Degenerate orbitals and ferromagnetism on a graph of eight sites and 14 bonds

N electrons have the one-particle Hamiltonian T for each spin, and a repulsion U > 0 on every site. Find the lowest eigenvalue E₀ and all ground states for
  (a) T = (c₁†c₂ + 2c₁†c₃ + c₂†c₄ + c₂†c₅ + c₃†c₆ + c₃†c₇ + c₄†c₅ + c₄†c₆ + c₄†c₈ + 2c₅†c₇ + 2c₅†c₈ + c₆†c₇ + c₆†c₈ + c₇†c₈ + h.c.) + 3c₃†c₃ + 3c₅†c₅; N = 2
  (b) T = (−c₁†c₂ + c₁†c₃ + c₂†c₄ − c₂†c₅ − c₃†c₆ + c₃†c₇ − c₄†c₅ + c₄†c₆ − c₄†c₈ + c₅†c₇ + c₅†c₈ − c₆†c₇ − c₆†c₈ + c₇†c₈ + h.c.); N = 2
  (c) T = (−c₁†c₂ − c₁†c₃ + c₂†c₄ + c₂†c₅ − c₃†c₆ + c₃†c₇ + c₄†c₅ + c₄†c₆ − c₄†c₈ − c₅†c₇ − c₅†c₈ − c₆†c₇ − c₆†c₈ + c₇†c₈ + h.c.); N = 2
  (d) T = (c₁†c₂ + c₁†c₃ + 2c₂†c₄ + 2c₂†c₅ + c₃†c₆ + c₃†c₇ + c₄†c₅ + c₄†c₆ + 2c₄†c₈ + c₅†c₇ + 2c₅†c₈ + c₆†c₇ + 2c₆†c₈ + 2c₇†c₈ + h.c.) + 3c₂†c₂ + 6c₈†c₈; N = 2

(a) With b = c₁ + c₂, c₁ + 2c₃, c₂ + c₄ + c₅, c₃ + c₆ + c₇, c₄ + c₆ + c₈, 2c₅ + c₇ + c₈, Σ b†b has T's hoppings and the diagonal (2, 2, 5, 2, 5, 2, 2, 2). So T = Σ b†b − 2Σ c†c, and as the squares and the repulsion are nonnegative, E₀ ≥ −2N = −4. Equality requires that no site is doubly occupied, and that all electrons are in orbitals that every b annihilates. These are spanned by
  φ₁ = (2, −2, −1, 5, −3, −5, 6, 0)
  φ₂ = (−2, 2, 1, −1, −1, −1, 0, 2)
Filling each with spin up reaches the bound. Sites 7 and 8 belong to one orbital each, so in a ground state each orbital has just one electron. Where two orbitals overlap, avoiding double occupancy then makes their spins symmetric (Mielke and Tasaki). Some of the overlaps link φ₁ and φ₂ at site 1, so the ground states are one multiplet of spin 1, at E₀ = −4.

(b) With b = c₁ − c₂, c₁ + c₃, c₂ + c₄ − c₅, c₃ − c₆ + c₇, c₄ + c₆ − c₈, c₅ + c₇ + c₈, Σ b†b has T's hoppings and the diagonal (2, 2, 2, 2, 2, 2, 2, 2). So T = Σ b†b − 2Σ c†c, and E₀ ≥ −2N = −4. The null orbitals are
  φ₁ = (0, 0, 0, −1, −1, 1, 1, 0)
  φ₂ = (−1, −1, 1, 0, −1, 1, 0, 1)
Sites 7 and 8 belong to one orbital each. Some of the overlaps link φ₁ and φ₂ at site 5, so the ground states are one multiplet of spin 1, at E₀ = −4.

(c) With b = c₁ − c₂, c₁ − c₃, c₂ + c₄ + c₅, c₃ − c₆ + c₇, c₄ + c₆ − c₈, c₅ − c₇ − c₈, Σ b†b has T's hoppings and the diagonal (2, 2, 2, 2, 2, 2, 2, 2). So T = Σ b†b − 2Σ c†c, and E₀ ≥ −2N = −4. The null orbitals are
  φ₁ = (1, 1, 1, −1, 0, 1, 0, 0)
  φ₂ = (−1, −1, −1, 0, 1, 0, 1, 0)
Sites 6 and 7 belong to one orbital each. Some of the overlaps link φ₁ and φ₂ at site 1, so the ground states are one multiplet of spin 1, at E₀ = −4.

(d) With b = c₁ + c₂, c₁ + c₃, 2c₂ + c₄ + c₅, c₃ + c₆ + c₇, c₄ + c₆ + 2c₈, c₅ + c₇ + 2c₈, Σ b†b has T's hoppings and the diagonal (2, 5, 2, 2, 2, 2, 2, 8). So T = Σ b†b − 2Σ c†c, and E₀ ≥ −2N = −4. The null orbitals are
  φ₁ = (0, 0, 0, 1, −1, −1, 1, 0)
  φ₂ = (−4, 4, 4, −2, −6, −4, 0, 3)
Sites 7 and 8 belong to one orbital each. Some of the overlaps link φ₁ and φ₂ at site 4, so the ground states are one multiplet of spin 1, at E₀ = −4.